Local energies of the spin-1 XXZ two-sublattice chain with a staggered field along x

Each cell n ∈ ℤ has spins aₙ and bₙ of length 1 (ħ = 1), and

H = Σₙ [aˣₙbˣₙ + aʸₙbʸₙ + bˣₙaˣₙ₊₁ + bʸₙaʸₙ₊₁ + 2 (aᶻₙbᶻₙ + bᶻₙaᶻₙ₊₁) + 0.1 aˣₙ − 0.1 bˣₙ].

Bound the ground-state energy per cell, e, by Barta's inequality with Jastrow functions.

Bounds are rounded outwards (lower ones down, upper ones and ⟨H⟩ up). Gaps come from the printed bounds.

Turning every aₙ by π about z leaves no positive off-diagonal element. The ground state is then nonnegative, so for any ψ > 0, e is an average of the local energy Hψ/ψ per cell over configurations, and at least its minimum. For spins of length s and z component m, put ψ = φ Π √binomial(2s, s + m). A step from m to m ± 1 then contributes s ∓ m in place of a square root. A pattern lists the sites in the order a₁, b₁, a₂, … and repeats. In patterns, +, 0 and − are m = 1, 0 and −1.

For φ = 1 the local energy is 3.8 on ++, −2.2 on +0, −8.2 on +−, 0.8 on +++0, −5.2 on +0+− and −3.7 on +00−, and a search of all patterns finds nothing lower than −8.2.

For φ = Πₙ u^((aᶻₙ)² + (bᶻₙ)²), lowering aᶻₙ and raising bᶻₙ multiplies φ by u^(−2aᶻₙ + 2bᶻₙ + 2); lowering bᶻₙ and raising aᶻₙ₊₁, by u^(−2bᶻₙ + 2aᶻₙ₊₁ + 2); lowering aᶻₙ, by u^(−2aᶻₙ + 1); lowering bᶻₙ, by u^(−2bᶻₙ + 1) (with the values before the move).

pattern | local energy | at u = 8/5
++ | 4 − 0.2u⁻¹ | 3.8750
+0 | −2 − 0.1(u⁻¹ + u) | −2.2225
+− | −4 − 4u⁻² − 0.2u⁻¹ | −5.6875
00 | −0.2u − 2u² | −5.4400
+0+− | −3 − 2u⁻² − 0.15u⁻¹ − 0.05u | −3.9550

Each piece of the local energy depends on at most two consecutive spins, so a configuration is a path through overlapping words, and the lowest is a cycle. The table shows a few, including the lowest from a search of them all, the pattern +−, so e ≥ −5.6875.

For φ = Πₙ u^(aᶻₙbᶻₙ + bᶻₙaᶻₙ₊₁), lowering aᶻₙ and raising bᶻₙ multiplies φ by u^(−bᶻₙ₋₁ + aᶻₙ − bᶻₙ + aᶻₙ₊₁ − 1); lowering bᶻₙ and raising aᶻₙ₊₁, by u^(−aᶻₙ + bᶻₙ − aᶻₙ₊₁ + bᶻₙ₊₁ − 1); lowering aᶻₙ, by u^(−bᶻₙ₋₁ − bᶻₙ); lowering bᶻₙ, by u^(−aᶻₙ − aᶻₙ₊₁).

pattern | local energy | at u = 1/2
++ | 4 − 0.2u⁻² | 3.2000
+0 | −0.1 − 0.05(u⁻² + u²) − 2u | −1.3125
+− | −4 − 0.2u² − 4u³ | −4.5500
00 | −0.2 − 2u⁻¹ | −4.2000
++0−−0 | 19/15 − (4/3)u⁻² − (2/15)u⁻¹ | −4.3333
+00−00 | −1.4 − (1/3)u⁻³ − (1/15)u⁻¹ − 0.4u | −4.4000

With words of four spins, the search finds no cycle below the pattern +−, so e ≥ −4.55.

For φ = Πₙ u^((aᶻₙ)² + (bᶻₙ)²) v^(aᶻₙbᶻₙ + bᶻₙaᶻₙ₊₁) w^(aᶻₙaᶻₙ₊₁ + bᶻₙbᶻₙ₊₁) t^(aᶻₙbᶻₙ₊₁ + bᶻₙaᶻₙ₊₂), lowering aᶻₙ and raising bᶻₙ multiplies φ by u^(−2aᶻₙ + 2bᶻₙ + 2) v^(−bᶻₙ₋₁ + aᶻₙ − bᶻₙ + aᶻₙ₊₁ − 1) w^(−aᶻₙ₋₁ + bᶻₙ₋₁ − aᶻₙ₊₁ + bᶻₙ₊₁) t^(−bᶻₙ₋₂ + aᶻₙ₋₁ − bᶻₙ₊₁ + aᶻₙ₊₂); lowering bᶻₙ and raising aᶻₙ₊₁, by u^(−2bᶻₙ + 2aᶻₙ₊₁ + 2) v^(−aᶻₙ + bᶻₙ − aᶻₙ₊₁ + bᶻₙ₊₁ − 1) w^(−bᶻₙ₋₁ + aᶻₙ − bᶻₙ₊₁ + aᶻₙ₊₂) t^(−aᶻₙ₋₁ + bᶻₙ₋₁ − aᶻₙ₊₂ + bᶻₙ₊₂); lowering aᶻₙ, by u^(−2aᶻₙ + 1) v^(−bᶻₙ₋₁ − bᶻₙ) w^(−aᶻₙ₋₁ − aᶻₙ₊₁) t^(−bᶻₙ₋₂ − bᶻₙ₊₁); lowering bᶻₙ, by u^(−2bᶻₙ + 1) v^(−aᶻₙ − aᶻₙ₊₁) w^(−bᶻₙ₋₁ − bᶻₙ₊₁) t^(−aᶻₙ₋₁ − aᶻₙ₊₂).

pattern | local energy | at u = 13/16, v = 3/8, w = 19/25, t = 13/16
++ | 4 − 0.2u⁻¹v⁻²w⁻²t⁻² | −0.5906
+0 | −0.1u⁻¹w⁻² − 2vw⁻²t² − 0.05(uv⁻²t⁻² + uv²t²) | −1.5117
+− | −4 − 4u⁻²v³w⁻⁴t⁴ − 0.2u⁻¹v²w⁻²t² | −4.4570
00 | −0.2u − 2u²v⁻¹ | −3.6833
++−+−− | −4/3 − (2/3)(u⁻²v⁻¹w⁴t⁻⁴ + u⁻²v³t⁻⁴) − (4/3)u⁻²v − (1/15)(u⁻¹t² + u⁻¹w²t⁻² + u⁻¹v²t⁻²) | −4.4179
+++0−−−0 | 2 − 0.05(u⁻¹v⁻²t² + u) − 0.1u⁻¹v⁻¹t − v⁻²t | −4.3740

With words of eight spins, the search finds no cycle below the pattern +−, so e ≥ −4.4570.

A matrix-product state of bond dimension 32 gives e ≤ −4.350. Each row below optimizes one factor for every product of z components of its type and of even degree. Distances count places in the order above. The factors printed above were simplified, so a row of the same type can do better. A gap is the distance to −4.350 as a fraction of |e| ≈ 4.350.

products | factors | e ≥ | gap | some lowest patterns | ⟨H⟩ in ψ | time
one site | 2 | −5.631 | 29% | 00, −+ | −1.768 | 0.03 s
pairs, distance ≤ 1 | 4 | −4.526 | 4.0% | +−, −+, ++0−−0 | −3.732 | 0.03 s
pairs, distance ≤ 2 | 6 | −4.497 | 3.4% | +−, −+, ++−− | −3.735 | 0.03 s
pairs, distance ≤ 3 | 8 | −4.455 | 2.4% | +−, −+, ++−+−− | −3.895 | 0.2 s
degree ≤ 4, distance ≤ 1 | 6 | −4.525 | 4.0% | +−, −+, +0−0 | −3.745 | 0.03 s
degree ≤ 4, distance ≤ 2 | 16 | −4.473 | 2.8% | +−, 00, −+ | −3.815 | 0.07 s

So local energies and that state give −4.455 ≤ e ≤ −4.350. The lower bound comes from the optimized factors of the row “pairs, distance ≤ 3”, by a separate certificate that is not printed. For comparison, locally translation-invariant density matrices on four spins give e ≥ −4.425 (0.07 s), a gap of 0.075, which is 1.4 times narrower than the 0.105 of local energies. Altogether, with those density matrices, −4.425 ≤ e ≤ −4.350.